Two-electron density-matrix bounds for nitryl fluoride (NO₂F) with N–O1 at 1.7 Å, (8e, 7o)

The model geometry is planar C2v, with these bond lengths in Å: N–F 1.43; each N–O 1.17. Angle: O1–N–O2 135°. From there N–O1 is set to 1.7 Å, the pieces moving rigidly. H is the Coulomb Hamiltonian of 8 electrons in the 7 natural orbitals of a ¹A′ CASSCF/STO-3G solution, with 12 inner orbitals (11 a′, 1 a″) kept full. This finite model is defined by its integrals in double precision, and its lower bounds say nothing about the continuum.

Orbitals (Cs labels; main atomic weights):
1 (a″): π(N–O2); N 2p 60%, O2 2p 35%
2 (a′): σ(N–F); F 2p 42%, N 2p 29%
3 (a′): σ(N–O1); O1 2p 33%, N 2p 30%, F 2p 17%
4 (a″): mixed π; O1 2p 70%, O2 2p 27%
5 (a″): π*(N–O); O2 2p 38%, N 2p 36%
6 (a′): σ*(N–O1); O1 2p 62%, N 2s 16%
7 (a′): σ*(N–F); N 2p 49%, F 2p 36%

The determinant Φ with occupations |2222000⟩ lies at −299.1301 hartree. E is H's lowest singlet eigenvalue, in millihartree (mEh) from there, and −E will be called the correlation energy. How closely does each positivity condition bound E, and what does it forbid?

Energy bounds are rounded outwards (lower ones down, upper ones up). The gaps and percentages that follow come from the printed numbers, and are rounded down where marked ≥.

⟨H⟩ is linear in the one- and two-electron density matrices (the moments), so its minimum under conditions that every state obeys is a lower bound, here certified in interval arithmetic. The minimizing moments are called the optimum. With annihilators a, occupations n = a†a and their total N, ⟨B†B⟩ ≥ 0 for any linear combination B of monomials aa (D), a†a† (Q) or a†a (G). For aaa (T1) or a†aa (T2), the three-electron terms cancel in ⟨B†B + BB†⟩ ≥ 0. The moments are spin-invariant, and obey the sum rules ⟨X(N − 8)⟩ = ⟨XS_z⟩ = 0 for X = 1 or a†a. So the 8 electrons form 10 singlet and 18 triplet pairs, and the 6 holes 6 and 9. The 353 distinct moments fill blocks of these sizes.
operators | A′ | A″
D, Q, spin 0 | 16 | 12
D, Q, spin 1 | 9 | 12
G, spin 0 | 25 | 24
G, spin 1 | 25 | 24
T1, spin 1/2 | 56 | 56
T1, spin 3/2 | 16 | 19
T2, spin 1/2 | 172 | 171
T2, spin 3/2 | 72 | 75

H couples Φ by V = 211 mEh to a function with occupations |2220200⟩ that lies Δ = 482 above it, so those two alone reach about Δ/2 − √(V² + Δ²/4) = −79. Full CI (254 ¹A′ functions) gives a state Ψ with the leading weights |2222000⟩ 0.743, |2220200⟩ 0.089, |2211110⟩ 0.049, |2210210⟩ 0.014, |2202020⟩ 0.013, |0222200⟩ 0.010 and occupations 1.954, 1.952, 1.838, 1.682, 0.349, 0.165, 0.058. Ψ proves E ≤ −238.35 and is numerically exact, so a lower bound's gap to that is its own slack. Among cheaper upper bounds, CISD (49 functions) gives −194, CISDT (131 functions) gives −216 and CISDTQ (218 functions) gives −236.2.

In the ladder, Pauli caps each spin orbital at one electron. An eigenvalue is the least value of a condition's mean square over B with coefficients of norm 1, and the last column has those below −10⁻⁵ of the next two conditions, at each optimum.
conditions | E ≥ | gap | gap over −E | seconds | eigenvalues
D | −3661 | 3422.65 | 1436% | 0.04 | Q −3.0, G −12
D+Pauli | −3354 | 3115.65 | 1307% | 0.04 | Q −1.0, G −6.0
DQ | −946 | 707.65 | 297% | 0.04 | G −1.4, T1 −0.48
DG | −314.3 | 75.95 | 32% | 0.06 | Q −0.11, T1 −0.10
DQG | −268.1 | 29.75 | 12% | 0.09 | T1 −0.045, T2 −0.049
DQG+T1 | −249.45 | 11.10 | 4.7% | 0.2 | T2 −0.012
DQG+T2 | −240.54 | 2.19 | 0.92% | 1.2 | T1 −0.0015
DQG+T1+T2 | −240.40 | 2.05 | 0.86% | 1.2 | –

D alone lets orbital 2 [σ(N–F)] hold 3.65 electrons, and Pauli closes 9.0% of the D gap.

The D+Pauli optimum violates Q, for example on orbitals 1 [π(N–O2)] and 2 [σ(N–F)]. For B = a†₁↑a†₂↓, B†B = (1−n₁↑)(1−n₂↓) = 1 − n₁↑ − n₂↓ + n₁↑n₂↓ has the mean 0.002 in Ψ, but −0.913 in that optimum. In all, Q closes 77% of the D+Pauli gap. Imposing this inequality alone gives E ≥ −3241, or 4.7% of the gain from Q. All of Q on these 2 orbitals gives E ≥ −3006, or 14% of that gain.

The DQ optimum violates G, for example on orbitals 3 [σ(N–O1)], 4 [mixed π], 5 [π*(N–O)] and 6 [σ*(N–O1)]. Take B₁ = a†₆↑a₄↓, B₂ = a†₃↑a₅↓ and B₃ = a†₆↑a₅↓.
rounded mean of | Ψ | DQ
B₁†B₁ = n₄↓(1−n₆↑) = n₄↓ − n₄↓n₆↑ | 0.805 | 0.315
B₂†B₂ = (1−n₃↑)n₅↓ = n₅↓ − n₃↑n₅↓ | 0.045 | 0.199
B₃†B₃ = n₅↓(1−n₆↑) = n₅↓ − n₅↓n₆↑ | 0.125 | 0.065
B₁†B₂ = a†₄↓a₆↑a†₃↑a₅↓ = a†₃↑a†₄↓a₆↑a₅↓ | 0.124 | 0.229
B₁†B₃ = (1 − n₆↑)a†₄↓a₅↓ | −0.006 | 0.214
B₂†B₃ = −n₅↓a†₆↑a₃↑ | −0.012 | −0.160
For B = B₁ − B₂ − B₃, the last column gives ⟨B†B⟩ = 0.315 + 0.199 + 0.065 − 2×0.229 − 2×0.214 − 2×0.160 = −0.627, against 0.715 in Ψ. In all, G closes 96% of the DQ gap. Imposing this 3×3 block alone gains next to nothing. All of G on these 4 orbitals gives E ≥ −882, or 9.4% of the gain from G.

The DG optimum violates Q, for example on orbitals 1 [π(N–O2)], 4 [mixed π] and 5 [π*(N–O)]. Take B₁ = a†₅↑a†₅↓, B₂ = a†₄↑a†₄↓ and B₃ = a†₁↑a†₁↓.
rounded mean of | Ψ | DG
B₁†B₁ = (1−n₅↑)(1−n₅↓) = 1 − n₅↑ − n₅↓ + n₅↑n₅↓ | 0.788 | 0.691
B₂†B₂ = (1−n₄↑)(1−n₄↓) = 1 − n₄↑ − n₄↓ + n₄↑n₄↓ | 0.123 | 0.129
B₃†B₃ = (1−n₁↑)(1−n₁↓) = 1 − n₁↑ − n₁↓ + n₁↑n₁↓ | 0.013 | 0.037
B₁†B₂ = a₅↓a₅↑a†₄↑a†₄↓ = a†₄↑a†₄↓a₅↓a₅↑ | −0.275 | −0.250
B₁†B₃ = a₅↓a₅↑a†₁↑a†₁↓ = a†₁↑a†₁↓a₅↓a₅↑ | −0.093 | −0.193
B₂†B₃ = a₄↓a₄↑a†₁↑a†₁↓ = a†₁↑a†₁↓a₄↓a₄↑ | 0.028 | −0.022
For B = B₁ + B₂ + 2B₃, the last column gives ⟨B†B⟩ = 0.691 + 0.129 + 4×0.037 − 2×0.250 − 4×0.193 − 4×0.022 = −0.392, against 0.153 in Ψ. In all, Q closes 61% of the DG gap. Imposing this 3×3 block alone gives E ≥ −309.9, or 9.5% of the gain from Q. All of Q on these 3 orbitals gives E ≥ −290.2, or 52% of that gain.

The DQG optimum violates T1, for example on orbitals 4 [mixed π], 5 [π*(N–O)] and 6 [σ*(N–O1)]. Take B₁ = a₆↑a₅↓a₅↑, B₂ = a₆↑a₄↓a₄↑ and B₃ = a₆↑a₅↑a₄↓ (braces are anticommutators).
rounded mean of | Ψ | DQG
{B₁†, B₁} = n₅↑n₅↓n₆↑ + (1−n₅↑)(1−n₅↓)(1−n₆↑) = 1 − n₅↑ − n₅↓ − n₆↑ + n₅↑n₅↓ + n₅↑n₆↑ + n₅↓n₆↑ | 0.785 | 0.789
{B₂†, B₂} = n₄↑n₄↓n₆↑ + (1−n₄↑)(1−n₄↓)(1−n₆↑) | 0.122 | 0.108
{B₃†, B₃} = n₄↓n₅↑n₆↑ + (1−n₄↓)(1−n₅↑)(1−n₆↑) | 0.017 | 0.017
{B₁†, B₂} = [n₆↑ + (1−n₆↑)]a†₅↑a†₅↓a₄↓a₄↑ = a†₅↑a†₅↓a₄↓a₄↑ | −0.275 | −0.267
{B₁†, B₃} = −[n₅↑n₆↑ − (1−n₅↑)(1−n₆↑)]a†₅↓a₄↓ = (1 − n₅↑ − n₆↑)a†₅↓a₄↓ | −0.042 | −0.018
{B₂†, B₃} = −[n₄↓n₆↑ − (1−n₄↓)(1−n₆↑)]a†₄↑a₅↑ = (1 − n₄↓ − n₆↑)a†₄↑a₅↑ | 0.022 | 0.038
For B = B₁ + 3B₂ − 3B₃, the last column gives ⟨B†B + BB†⟩ = 0.789 + 9×0.108 + 9×0.017 − 6×0.267 + 6×0.018 − 18×0.038 = −0.264, against 0.242 in Ψ. In all, T1 closes 63% of the DQG gap. Imposing this 3×3 block alone gives E ≥ −267.3, or 4.3% of the gain from T1. All of T1 on these 3 orbitals gives E ≥ −267.3, or 4.3% of that gain.

The DQG optimum violates T2, for example on orbitals 4 [mixed π], 5 [π*(N–O)] and 6 [σ*(N–O1)]. Take B₁ = a†₄↓a₆↑a₅↑, B₂ = a†₅↓a₆↑a₄↑ and B₃ = a†₅↓a₆↑a₅↑.
rounded mean of | Ψ | DQG
{B₁†, B₁} = (1−n₄↓)n₅↑n₆↑ + n₄↓(1−n₅↑)(1−n₆↑) = n₄↓ − n₄↓n₅↑ − n₄↓n₆↑ + n₅↑n₆↑ | 0.785 | 0.788
{B₂†, B₂} = n₄↑(1−n₅↓)n₆↑ + (1−n₄↑)n₅↓(1−n₆↑) | 0.121 | 0.110
{B₃†, B₃} = n₅↑(1−n₅↓)n₆↑ + (1−n₅↑)n₅↓(1−n₆↑) | 0.018 | 0.016
{B₁†, B₂} = −[n₆↑ + (1−n₆↑)]a†₅↑a†₅↓a₄↓a₄↑ = −a†₅↑a†₅↓a₄↓a₄↑ | 0.275 | 0.267
{B₁†, B₃} = −[n₅↑n₆↑ − (1−n₅↑)(1−n₆↑)]a†₅↓a₄↓ = (1 − n₅↑ − n₆↑)a†₅↓a₄↓ | −0.042 | −0.018
{B₂†, B₃} = [(1−n₅↓)n₆↑ − n₅↓(1−n₆↑)]a†₄↑a₅↑ = −(n₅↓ − n₆↑)a†₄↑a₅↑ | −0.024 | −0.041
For B = B₁ − 3B₂ − 3B₃, the last column gives ⟨B†B + BB†⟩ = 0.788 + 9×0.110 + 9×0.016 − 6×0.267 + 6×0.018 − 18×0.041 = −0.310, against 0.206 in Ψ. In all, T2 closes 93% of the DQG gap. Imposing this 3×3 block alone gives E ≥ −267.1, or 3.6% of the gain from T2. All of T2 on these 3 orbitals gives E ≥ −267.1, or 3.6% of that gain.

The DQG+T1 optimum violates T2, for example on orbitals 2 [σ(N–F)], 3 [σ(N–O1)], 5 [π*(N–O)] and 6 [σ*(N–O1)]. Take B₁ = a†₅↓a₆↑a₅↑, B₂ = a†₃↓a₆↑a₃↑ and B₃ = a†₂↓a₆↑a₂↑.
rounded mean of | Ψ | DQG+T1
{B₁†, B₁} = n₅↑(1−n₅↓)n₆↑ + (1−n₅↑)n₅↓(1−n₆↑) = n₅↓ − n₅↑n₅↓ + n₅↑n₆↑ − n₅↓n₆↑ | 0.0178 | 0.0153
{B₂†, B₂} = n₃↑(1−n₃↓)n₆↑ + (1−n₃↑)n₃↓(1−n₆↑) | 0.0174 | 0.0128
{B₃†, B₃} = n₂↑(1−n₂↓)n₆↑ + (1−n₂↑)n₂↓(1−n₆↑) | 0.0076 | 0.0086
{B₁†, B₂} = [n₆↑ + (1−n₆↑)]a†₃↓a†₅↑a₅↓a₃↑ = a†₃↓a†₅↑a₅↓a₃↑ | 0.0097 | 0.0137
{B₁†, B₃} = [n₆↑ + (1−n₆↑)]a†₂↓a†₅↑a₅↓a₂↑ = a†₂↓a†₅↑a₅↓a₂↑ | 0.0008 | 0.0016
{B₂†, B₃} = [n₆↑ + (1−n₆↑)]a†₂↓a†₃↑a₃↓a₂↑ = a†₂↓a†₃↑a₃↓a₂↑ | −0.0062 | −0.0055
For B = B₁ − B₂ − B₃, the last column gives ⟨B†B + BB†⟩ = 0.0153 + 0.0128 + 0.0086 − 2×0.0137 − 2×0.0016 − 2×0.0055 = −0.0049, against 0.0094 in Ψ. In all, T2 closes 82% of the DQG+T1 gap. Imposing this 3×3 block alone gives E ≥ −249.39, or 0.7% of the gain from T2. All of T2 on these 4 orbitals gives E ≥ −249.16, or 3.2% of that gain.

The optima's moments, here and above, are uncertified. In this selection, n with no arrow counts both spins, and S is an orbital's spin.
rounded mean of | Ψ | DQG+T1+T2 | DQG+T1 | DQG | DQ
n₁ | 1.954 | 1.952 | 1.946 | 1.927 | 1.692
n₂ | 1.952 | 1.951 | 1.949 | 1.944 | 1.616
n₃ | 1.838 | 1.834 | 1.831 | 1.840 | 1.341
n₄ | 1.682 | 1.680 | 1.674 | 1.660 | 1.091
n₅ | 0.349 | 0.350 | 0.346 | 0.355 | 0.847
n₆ | 0.165 | 0.172 | 0.184 | 0.194 | 0.911
n₇ | 0.058 | 0.061 | 0.071 | 0.079 | 0.502
a†₅↑a†₅↓a₄↓a₄↑ | −0.275 | −0.273 | −0.274 | −0.267 | −0.174
a†₆↑a†₆↓a₃↓a₃↑ | −0.131 | −0.135 | −0.140 | −0.160 | −0.003
a†₅↑a†₅↓a₁↓a₁↑ | −0.093 | −0.093 | −0.105 | −0.124 | −0.131
S₃·S₆ | −0.042 | −0.041 | −0.050 | −0.045 | −0.116
S₄·S₅ | −0.034 | −0.034 | −0.035 | −0.043 | −0.030

So −240.40 ≤ E ≤ −238.35. CISD provably holds at least 194/268.1 ≥ 72.3% of the correlation energy by DQG, and 194/240.40 ≥ 80.6% by DQG+T1+T2.